Sturmian bounds for LiH₂⁴⁺ as a bent triatomic

Nuclei 1–3, of charges 1, 3, 1, are fixed in the xy plane with R₁₂ = 2.5, R₂₃ = 2.5 and an angle of 90° at 2, which the x axis bisects. An electron in ℝ³, at distances r₁, r₂, r₃ from them, has H = −½Δ − 1/r₁ − 3/r₂ − 1/r₃ in atomic units. We enclose its ground energy E.

Bounds are rounded outwards (lower ones down, upper ones up), and the ratios Mv/v up for E's lower bound and down for its upper one. Gaps and percentages of −E come from the printed bounds.

The point group C₂v makes the sites within {1,3} equivalent. The table gives the distances Rᵢⱼ, the potential of the other charges Zⱼ, and ⟨H⟩ (rounded up) in each nucleus's own 1s orbital. Distances, overlaps and matrices are shown rounded, but used unrounded.
site | to 1 | to 2 | to 3 | Σ Zⱼ/Rᵢⱼ | 1s energy
1 | 0 | 2.5 | 3.54 | 1.48 | −1.95
2 | 2.5 | 0 | 2.5 | 0.800 | −5.29
Site 2 gives E ≤ −5.29, and merging all 5 units of charge gives E ≥ −12.5.

In the inner product of −½Δ + k²/2, k/rᵢ = Σₙ Pᵢₙ/n, where Pᵢₙ projects on the n² Sturmians of shell n about site i (hydrogen orbitals, all with exponent k). So H ≥ −k²/2 exactly when K = Σ ZᵢPᵢₙ/n is at most k (Birman–Schwinger). Past shell N, replacing 1/n by 1/(N+1) raises K and gives a lower bound on E, while replacing it by 0 gives an upper bound. As Σₙ Pᵢₙ = 1, either leaves a finite matrix.

For N = 1, K ≤ 2.5 + ½Σ ZᵢPᵢ₁, and that sum's nonzero eigenvalues are those of Mᵢⱼ = S(Rᵢⱼ)Zⱼ, with the overlap S(R) = (1+kR)e^(−kR). For a positive v, the top one lies between the least and greatest (Mv)ᵢ/vᵢ (Collatz–Wielandt). At k = 4.1, S(2.5) = 0.00040 and the rest are under 0.0005. With v = 1 the greatest ratio is 3.001. So K ≤ 2.5 + 3.001/2 ≤ 4.1, and E ≥ −8.405.
For the upper bound, K ≥ Σ ZᵢPᵢ₁. At k = 2.95, S(2.5) = 0.0052 and the rest are under 0.0005. With v = 1 on {2} alone the least ratio is 3.000. So K reaches 3.000 ≥ 2.95, and E ≤ −4.35125.

More shells, with k tuned, give these bounds in interval arithmetic. Only functions invariant under C₂v are needed, as the ground state is positive.
N | functions | tail 5/(N+1) | lower | upper | gap/(−E) | time
1 | 2 | 5/2 | −8.01 | −4.50 | 67% | 10 ms
2 | 7 | 5/3 | −6.73 | −4.50 | 42% | 7 ms
3 | 17 | 5/4 | −6.13 | −4.53 | 30% | 8 ms
4 | 33 | 1 | −5.80 | −4.65 | 22% | 20 ms
6 | 90 | 5/7 | −5.51 | −5.00 | 9.7% | 20 ms
8 | 190 | 5/9 | −5.41 | −5.14 | 5.1% | 40 ms
12 | 567 | 5/13 | −5.35 | −5.23 | 2.3% | 0.2 s
16 | 1260 | 5/17 | −5.323 | −5.269 | 1.0% | 1.5 s
18 | 1755 | 5/19 | −5.318 | −5.277 | 0.78% | 3.3 s
From N = 12 to 18 the gap falls like N^−2.6. At N = 18 the printed upper bound still doesn't beat site 2's single orbital, −5.29. An uncertified Ritz calculation in 174 Gaussians gives −5.301.

A cut only misprices the weight beyond it. Here, uncertified, are the N = 18 trial state's weights ⟨Pᵢₙ⟩ in percent, the Gaussians' ⟨1/rᵢ⟩ = −∂E/∂Zᵢ, and the same derivative of the N = 2 lower bound.
site | n=1 | 2 | 3 | 4 | 5 | 6 | 7 | 8 | n>8 | ⟨1/rᵢ⟩ | at N=2
1 | <0.1 | 0.1 | 1.0 | 6.0 | 16.0 | 17.9 | 10.6 | 8.6 | 39.8 | 0.402 | 1.22
2 | 99.1 | 0.9 | <0.1 | <0.1 | <0.1 | <0.1 | <0.1 | <0.1 | <0.1 | 3.00 | 3.67
So ⟨−½Δ⟩ ≈ −5.301 + 2×0.402 + 3×3.00 ≈ 4.5. Cutting only some sites from 12 shells to 2 drops the lower bound from −5.344 to −6.723 for {1,3} (26% of −E) and −5.344 for {2} (the same to these digits).

Multiplying every length by t, at N = 12, with the nuclear repulsion U ≥ 2.682/t:
t | E | gap/(−E) | E + U at least
0.25 | [−7.6554, −7.6456] | 0.13% | 3.07
0.5 | [−6.135, −6.102] | 0.54% | −0.771
0.75 | [−5.598, −5.532] | 1.2% | −2.03
1 | [−5.35, −5.23] | 2.3% | −2.67
1.25 | [−5.21, −5.05] | 3.2% | −3.07
1.5 | [−5.12, −4.91] | 4.3% | −3.34
2 | [−5.03, −4.73] | 6.3% | −3.69
E rises with t (Lieb–Simon), so each row's lower bound holds out to the next, starting from −12.5 at t = 0. That keeps E + U above Li²⁺'s −4.5 for all t ≤ 2.